The hyperfine ground state of a quantum dot with 213 nuclei

A spin 1/2, S₁, has H = Σ A S₁·I (model values, MHz) with 1 × ⁷¹Ga (I = 3/2, A = 60), 6 × ⁷¹Ga (I = 3/2, A = 50), 6 × ²⁷Al (I = 5/2, A = 15), 50 × ⁷⁵As (I = 3/2, A = 12), 50 × ¹¹⁵In (I = 9/2, A = 8), 50 × ²⁷Al (I = 5/2, A = 4) and 50 × ⁷¹Ga (I = 3/2, A = 2). Bound the lowest energy E₀.

Bounds are rounded outwards (lower ones down, upper ones up), term by term in the sums for δ and for the coupled state. Errors come from the printed bounds.

E₀ is at least the sum of the minima of H's parts, and for spins a ≤ b a dot product lies between −a(b+1) and ab. Nucleus by nucleus, E₀ ≥ −60×(1/2)×(3/2 + 1) − 6×50×(1/2)×(3/2 + 1) − 6×15×(1/2)×(5/2 + 1) − 50×12×(1/2)×(3/2 + 1) − 50×8×(1/2)×(9/2 + 1) − 50×4×(1/2)×(5/2 + 1) − 50×2×(1/2)×(3/2 + 1) = −2932.5.

Call the groups' total spins S₂ to S₈. A star of bonds has no sign problem, so by Perron–Frobenius the ground state has each at its largest size, K = 3/2 for S₂, 6×3/2 = 9 for S₃, 6×5/2 = 15 for S₄, 50×3/2 = 75 for S₅, 50×9/2 = 225 for S₆, 50×5/2 = 125 for S₇ and 50×3/2 = 75 for S₈. Lieb–Mattis gives its total spin, S = |3/2 + 9 + 15 + 75 + 225 + 125 + 75 − 1/2| = 525. The collinear state gives E₀ ≤ −(1/2)×(60×3/2 + 50×9 + 15×15 + 12×75 + 8×225 + 4×125 + 2×75) = −2057.5, and group by group E₀ ≥ −60×(1/2)×(3/2 + 1) − 50×(1/2)×(9 + 1) − 15×(1/2)×(15 + 1) − 12×(1/2)×(75 + 1) − 8×(1/2)×(225 + 1) − 4×(1/2)×(125 + 1) − 2×(1/2)×(75 + 1) = −2133.

Slice the couplings into nested layers, each with one coupling to a sum of spins S(…):
  10 S₁·S₂ ≥ −10×(1/2)×(3/2 + 1) = −12.5
  35 S₁·S(2,3) ≥ −35×(1/2)×(21/2 + 1) = −201.25
  3 S₁·S(2,3,4) ≥ −3×(1/2)×(51/2 + 1) = −39.75
  4 S₁·S(2,3,4,5) ≥ −4×(1/2)×(201/2 + 1) = −203
  4 S₁·S(2…6) ≥ −4×(1/2)×(651/2 + 1) = −653
  2 S₁·S(2…7) ≥ −2×(1/2)×(901/2 + 1) = −451.5
  2 S₁·S(2…8) ≥ −2×(1/2)×(1051/2 + 1) = −526.5
So E₀ ≥ −2087.5.

For spin 1/2 and A > 0 the ground state has every group up and the central spin down, mixed with single flip-flops. Its energy is −ΣAK/2 − δ, where the secular equation reads δ = Σ A²K/(2ΣAK + 2δ − A). Here 2ΣAK = 8230 and A²K = 60²×3/2 = 5400, 50²×9 = 22500, 15²×15 = 3375, 12²×75 = 10800, 8²×225 = 14400, 4²×125 = 2000, 2²×75 = 300. The right side falls with δ, so upper and lower bounds alternate, starting from half the largest A:
  δ ≤ 30 gives δ ≥ 5400/8230 + 22500/8240 + 3375/8275 + 10800/8278 + 14400/8282 + 2000/8286 + 300/8288 ≥ 0.656 + 2.73 + 0.407 + 1.304 + 1.738 + 0.241 + 0.036 = 7.112
  δ ≥ 7.112 gives δ ≤ 5400/8184.224 + 22500/8194.224 + 3375/8229.224 + 10800/8232.224 + 14400/8236.224 + 2000/8240.224 + 300/8242.224 ≤ 0.66 + 2.746 + 0.411 + 1.312 + 1.749 + 0.243 + 0.037 = 7.158
So E₀ ≥ −(8230/4 + 7.158) = −2064.658, and E₀ ≤ −2064.612.

From above, couple spins of sizes a and b to c (a ⊗ b → c), step by step. In a coupled state Sᵢ acts as gᵢS(X) (projection theorem), with g = 1 at first. Joining X to Y adds the energy G times the product S(X)·S(Y), where G = Σ A gᵢgⱼ over the bonds between them:
  Align S(2…6) to 651/2: g = 1/217 for spin 3/2, 6/217 for spin 9, 10/217 for spin 15, 50/217 for spin 75 and 150/217 for spin 225.
  Align S(7,8) to 200: g = 3/8 for spin 75 and 5/8 for spin 125.
  S₁ with S(2…6), 1/2 ⊗ 651/2 → 325: product (105950 − 0.75 − 106275.75)/2 = −163.25, G = 60×(1/217) + 50×(6/217) + 15×(10/217) + 12×(50/217) + 8×(150/217) = 330/31, energy < −1737.8; g scales by (0.75 − 163.25)/105950 = −1/652 and 653/652.
  S(1…6) with S(7,8), 325 ⊗ 200 → 525: product (276150 − 105950 − 40200)/2 = 65000, G = 4×(−1/652)×(5/8) + 2×(−1/652)×(3/8) = −13/2608, energy < −324.0.
So E₀ ≤ −1737.8 − 324.0 = −2061.8, with S = 525.

Diagonalizing 8 states certifies −2064.6551 ≤ E₀ ≤ −2064.6550 MHz. Measured from the upper end, and relative to the 7.155 that it gains below the collinear state, the errors are 12129% for nuclei, 955% for groups, 319% for layers, 0.042% for δ's lower bound on E₀ and 40% for the coupled state. At total Sᶻ = 525, ⟨Sᶻ⟩ ≈ −0.498 for S₁, 1.500 for S₂, 8.999 for S₃, 15.000 for S₄, 75.000 for S₅, 225.000 for S₆, 125.000 for S₇ and 75.000 for S₈, which add up to it apart from rounding.